Stretching zero-point energy of 1,1-dimethylhydrazine

Consider the 8 bonds to hydrogen of 1,1-dimethylhydrazine (SMILES CN(C)N), with the dihedral (lone pair)–N–N–(lone pair) near 180°, leaving out all other motion: 1 and 2 are C–H (1.100 Å, a = 1.93 Å⁻¹); 3 and 4 are C–H (1.103 Å, a = 1.95 Å⁻¹); 5 and 6 are C–H (1.113 Å, a = 1.99 Å⁻¹); 7 and 8 are N–H (1.025 Å, a = 2.19 Å⁻¹). With Δrᵢ a bond's extension and aᵢ its Morse parameter, let xᵢ = aᵢΔrᵢ ∈ ℝ, pᵢ = −i∂/∂xᵢ and yᵢ = 1 − exp(−xᵢ). Wilson's kinetic matrix and B3LYP/def2-SVP force constants, rounded and without couplings under 0.4%, give symmetric matrices g and f. In cm⁻¹, H = p·gp + y·fy, with

p·gp = 67.5(p₁² + p₂²) + 68.9(p₃² + p₄²) + 71.8(p₅² + p₆²) + 86(p₇² + p₈²) − 3.2(p₁p₃ + p₂p₄) − 3.5(p₁p₅ + p₂p₆) − 3.4(p₃p₅ + p₄p₆) − 2.6p₇p₈,
y·fy = 36000(y₁² + y₂²) + 34400(y₃² + y₄²) + 30800(y₅² + y₆²) + 35000(y₇² + y₈²) + 330(y₁y₃ + y₂y₄) + 380(y₁y₅ + y₂y₆) + 600(y₃y₅ + y₄y₆) − 280y₇y₈.

Bound its lowest eigenvalue E. All claims are about this model, not about experiment.

Bounds, including any figure marked "at least", are rounded outwards (lower ones down, upper ones up); within lower bounds, ε (even if exact) and d·η/2 are rounded up, and the bonds' energies down. The percentages below come from the printed numbers.

Uncoupled, each bond would be a Morse oscillator with energy √(gᵢᵢfᵢᵢ) − gᵢᵢ/4, in all 2·1541.971 + 2·1522.307 + 2·1469.141 + 2·1713.435 = 12493.708. Since |2gᵢⱼpᵢpⱼ| ≤ ε(gᵢᵢpᵢ² + gⱼⱼpⱼ²) for ε = |gᵢⱼ|/√(gᵢᵢgⱼⱼ), and likewise for f, paying for the cross terms leaves the shares (0.95, 0.95, 0.951, 0.951, 0.949, 0.949, 0.984, 0.984) of the gᵢᵢ and (0.989, 0.989, 0.985, 0.985, 0.984, 0.984, 0.995, 0.995) of the fᵢᵢ. So E ≥ 2·1494.96 + 2·1473.65 + 2·1420 + 2·1695.53 = 12168.28, and with one quantum in bond 5 the next level is at least 14906.08.

Completing a square with any vector field F(x) gives p·gp ≥ div F − F·g⁻¹F. Take F = N(y − η) for a matrix N with diagonal d, so that div F = Σdᵢ(1 − yᵢ), and put η = f⁻¹d/2. What remains is a quadratic form, and

E ≥ tr N − d·η/2 whenever f − Nᵀg⁻¹N ⪰ 0.

For N = diag(1528.8, 1528.8, 1512.9, 1512.9, 1460.2, 1460.2, 1718.3, 1718.3) that matrix has the pivots 1330, 1330, 821, 821, 2.57, 2.57, 660, 2.06, and E ≥ 12440.4 − 141.40. The choice N = √(gf) makes the matrix vanish. Its trace is half the sum of the harmonic frequencies 2960.4, 2960.4, 3073.8, 3073.8, 3134.6, 3134.6, 3436.7, 3503.0, which before their rounding is at least 12638.553. It has d = (1558.51, 1558.51, 1539.17, 1539.17, 1486.69, 1486.69, 1734.91, 1734.91) and η = (0.0214, 0.0214, 0.0221, 0.0221, 0.0238, 0.0238, 0.0249, 0.0249), whose unrounded values give d·η/2 ≤ 145.875.

From above, take the product of exp(−bᵢ(1 − mᵢ)xᵢ + bᵢyᵢ), with b = (23.09, 23.09, 22.34, 22.34, 20.71, 20.71, 20.17, 20.17) and means ⟨y⟩ = m = (0.0214, 0.0214, 0.0221, 0.0221, 0.0238, 0.0238, 0.0249, 0.0249). Its energy is 6173.45 (kinetic) + 6175.41 (variances) + 146.03 (m·fm). Ritz's method multiplies it by polynomials in y. Each distance below is to the best opposite bound, 12492.696665 or 12492.696667, relative to the anharmonic correction 145.875.

method | bound | distance | time
N diagonal | ≥ 12299.00 | 133% | 40 ms
N on bonds that meet (22 entries) | ≥ 12492.678 | 0.013% | 30 ms
N full (64 entries) | ≥ 12492.678 | 0.013% | 8 ms
degree 0 (1 function) | ≤ 12494.9 | 1.5% | 60 ms
degree 2 (45 functions) | ≤ 12492.732 | 0.024% | 70 ms
degree 4 (495 functions) | ≤ 12492.696740 | 5.1×10⁻⁵% | 90 ms
degree 6 (3003 functions) | ≤ 12492.696667 | 1.4×10⁻⁶% | 300 ms

Temple's inequality, with the variance 0.004550 at degree 6 and the next level's bound 14906.08, gives E ≥ 12492.696665. That beats the full N. So 12492.696665 ≤ E ≤ 12492.696667 for 1,1-dimethylhydrazine, and the uncoupled value is too high by at least 1.0.

Forcing some entries of N to zero, and maximizing its trace again, shows what the 5 kinds of pair with the largest |NᵢⱼNⱼᵢ| are worth; the loss is the fall in the lower bound. Couplings are relative to the geometric mean of the diagonal, and the correlation of the y's is the Ritz state's.

pairs | bonds | in g | in f | correlation | loss
(7,8) | N–H, N–H | −0.015 | −0.004 | −0.006 | 32
(1,5) (2,6) | C–H, C–H | −0.025 | 0.006 | −0.015 | 58
(1,3) (2,4) | C–H, C–H | −0.023 | 0.005 | −0.014 | 57
(3,5) (4,6) | C–H, C–H | −0.024 | 0.009 | −0.017 | 45
(3,6) (4,5) | C–H, C–H | 0 | 0 | −2×10⁻¹¹ | <0.3

For other masses, recalculate the full N, and the Ritz value at degree 6 with b and m adapted to the new g. A deuteron on bond 1 makes g₁₁ = 36.37 and 12085.486 ≤ E ≤ 12085.505. A deuteron on bond 3 makes g₃₃ = 37.12 and 12090.691 ≤ E ≤ 12090.711. A deuteron on bond 5 makes g₅₅ = 38.71 and 12105.334 ≤ E ≤ 12105.353. A deuteron on bond 7 makes g₇₇ = 45.92 and 12035.517 ≤ E ≤ 12035.535. In this model deuterium therefore prefers bond 7 (N–H), by at least 49 cm⁻¹.

Gaps and ratios use the printed bounds unless stated. Intermediate decimals and uncertified values are each rounded from full precision. The final lower bound is from Temple's inequality.